Seven particles with a Yukawa potential in two dimensions: the lowest level of each permutation symmetry

Seven particles of equal mass move in the two-dimensional continuum at zero total momentum, with H = Σpᵢ²/2m + Σv(rᵢⱼ) over 21 pairs and v(r) = −exp(−0.2r)/r. Units are ħ = m = 1. Functions of their positions are sorted by Young diagrams, from the symmetric [7] to the antisymmetric [1,1,1,1,1,1,1]. Bound the bottom E of the spectrum for each diagram. Which orderings follow?

Bounds are rounded outwards (lower ones down, upper ones up). Gaps come from the printed numbers.

Pairs. At zero total momentum H is the sum over pairs of ap² + v with a = 2/7 (Hall–Post), so an even pair is above that operator's lowest even level, and an odd pair above its lowest odd one (0 if there is none). These are at least −3.306 and −0.220. On average, even pairs outnumber odd ones by the diagram's content, Σ(column − row).
Stars. H is also half the sum, over each choice of a central particle, of the others moving independently around it in ap² + v with a = 1/6 (Lévy-Leblond). They must fill its levels as if each column of the diagram were one kind of fermion. Let Fₙ be the sum of the lowest n states; labels such as 1p count the levels within a partial wave. A column of length n then contributes [(7 − n)Fₙ + nFₙ₋₁]/2. The lowest states are at or above −5.804 (1s), −0.489 (2s), −0.486 (1p ×2), −0.093 (3s) and −0.091 (2p ×2).
diagram | content | even, odd pairs | pairs: E ≥
[7] | 21 | 21, 0 | −69.43
[6,1] | 14 | 17.5, 3.5 | −58.63
[5,2] | 9 | 15, 6 | −50.91
[5,1,1] | 7 | 14, 7 | −47.83
[4,3] | 6 | 13.5, 7.5 | −46.29
[4,2,1] | 3 | 12, 9 | −41.66
[4,1,1,1] | 0 | 10.5, 10.5 | −37.03
[3,3,1] | 1 | 11, 10 | −38.57
[3,2,2] | −1 | 10, 11 | −35.48
[3,2,1,1] | −3 | 9, 12 | −32.40
[3,1,1,1,1] | −7 | 7, 14 | −26.23
[2,2,2,1] | −6 | 7.5, 13.5 | −27.77
[2,2,1,1,1] | −9 | 6, 15 | −23.14
[2,1,1,1,1,1] | −14 | 3.5, 17.5 | −15.43
[1,1,1,1,1,1,1] | −21 | 0, 21 | −4.62
Stars beat pairs for none of these; for [1,1,1,1,1,1,1] they give 3.5 F₆ ≥ −26.08.

Upper bounds come from one determinant for each column, a product that has exactly that symmetry because the columns fill nested sets of oscillator orbitals, the lowest being exp(−r²/2s), filled in the order x, y, xx, xy, …. With Q quanta, their internal kinetic energy is (Q + 6)/2s, and their potential energy is a sum of Talmi integrals Iₖ, the means of v in the densities r²ᵏ exp(−r²/2s). As v is concave in r², any tangent α + λr² lies above it, and that solvable problem bounds E from the same side (envelope theory). The gap to the best lower bound is relative to the size of the lower bound.
diagram | Q | ⟨V⟩ | s | E ≤ | envelope: E ≤ | gap
[7] | 0 | 21I₀ | 0.0521 | −53.64 | −14.40 | 23%
[6,1] | 1 | (35/2)I₀ + (7/2)I₁ | 0.0845 | −37.53 | −9.61 | 36%
[5,2] | 2 | (59/4)I₀ + (11/2)I₁ + (3/4)I₂ | 0.13 | −27.05 | −6.53 | 47%
[5,1,1] | 2 | 14I₀ + 7I₁ | 0.134 | −26.08 | −6.53 | 45%
[4,3] | 3 | (51/4)I₀ + 6I₁ + (9/4)I₂ | 0.189 | −20.09 | −4.46 | 57%
[4,2,1] | 3 | (23/2)I₀ + (17/2)I₁ + I₂ | 0.201 | −18.76 | −4.46 | 55%
[4,1,1,1] | 4 | (81/8)I₀ + 10I₁ − (11/8)I₂ + (9/4)I₃ | 0.276 | −14.55 | −3.02 | 61%
[3,3,1] | 4 | (39/4)I₀ + (17/2)I₁ + (11/4)I₂ | 0.287 | −13.88 | −3.02 | 64%
[3,2,2] | 4 | 9I₀ + 10I₁ + 2I₂ | 0.298 | −13.23 | −3.02 | 63%
[3,2,1,1] | 5 | (131/16)I₀ + (181/16)I₁ − (27/16)I₂ + (51/16)I₃ | 0.392 | −10.62 | −1.99 | 67%
[3,1,1,1,1] | 6 | (25/4)I₀ + (107/8)I₁ − (7/2)I₂ + (39/8)I₃ | 0.553 | −7.62 | −1.25 | 71%
[2,2,2,1] | 6 | 6I₀ + (99/8)I₁ − (3/4)I₂ + (27/8)I₃ | 0.57 | −7.30 | −1.25 | 74%
[2,2,1,1,1] | 7 | (79/16)I₀ + (221/16)I₁ − (63/16)I₂ + (99/16)I₃ | 0.756 | −5.54 | −0.71 | 76%
[2,1,1,1,1,1] | 8 | 3I₀ + 17I₁ − 8I₂ + 9I₃ | 1.07 | −3.70 | −0.32 | 76%
[1,1,1,1,1,1,1] | 11 | (173/8)I₁ − (39/2)I₂ + (207/8)I₃ − (53/4)I₄ + (25/4)I₅ | 2.64 | −1.07 | – | 77%

What follows. The bounds order 39 of the 105 pairs of diagrams, through chains of these steps: [7] is below [5,2], [5,1,1], [4,3], [4,2,1], [4,1,1,1], [3,3,1], [3,2,2], [3,2,1,1] and [2,2,2,1]; [6,1] is below [4,1,1,1], [3,2,2], [3,2,1,1], [3,1,1,1,1], [2,2,2,1], [2,2,1,1,1] and [2,1,1,1,1,1]; [5,2] is below [3,1,1,1,1], [2,2,1,1,1] and [2,1,1,1,1,1]; [5,1,1] is below [2,2,1,1,1] and [2,1,1,1,1,1]; [4,3] and [4,2,1] are below [2,1,1,1,1,1] and [1,1,1,1,1,1,1]; [4,1,1,1], [3,3,1], [3,2,2], [3,2,1,1], [3,1,1,1,1], [2,2,2,1] and [2,2,1,1,1] are below [1,1,1,1,1,1,1].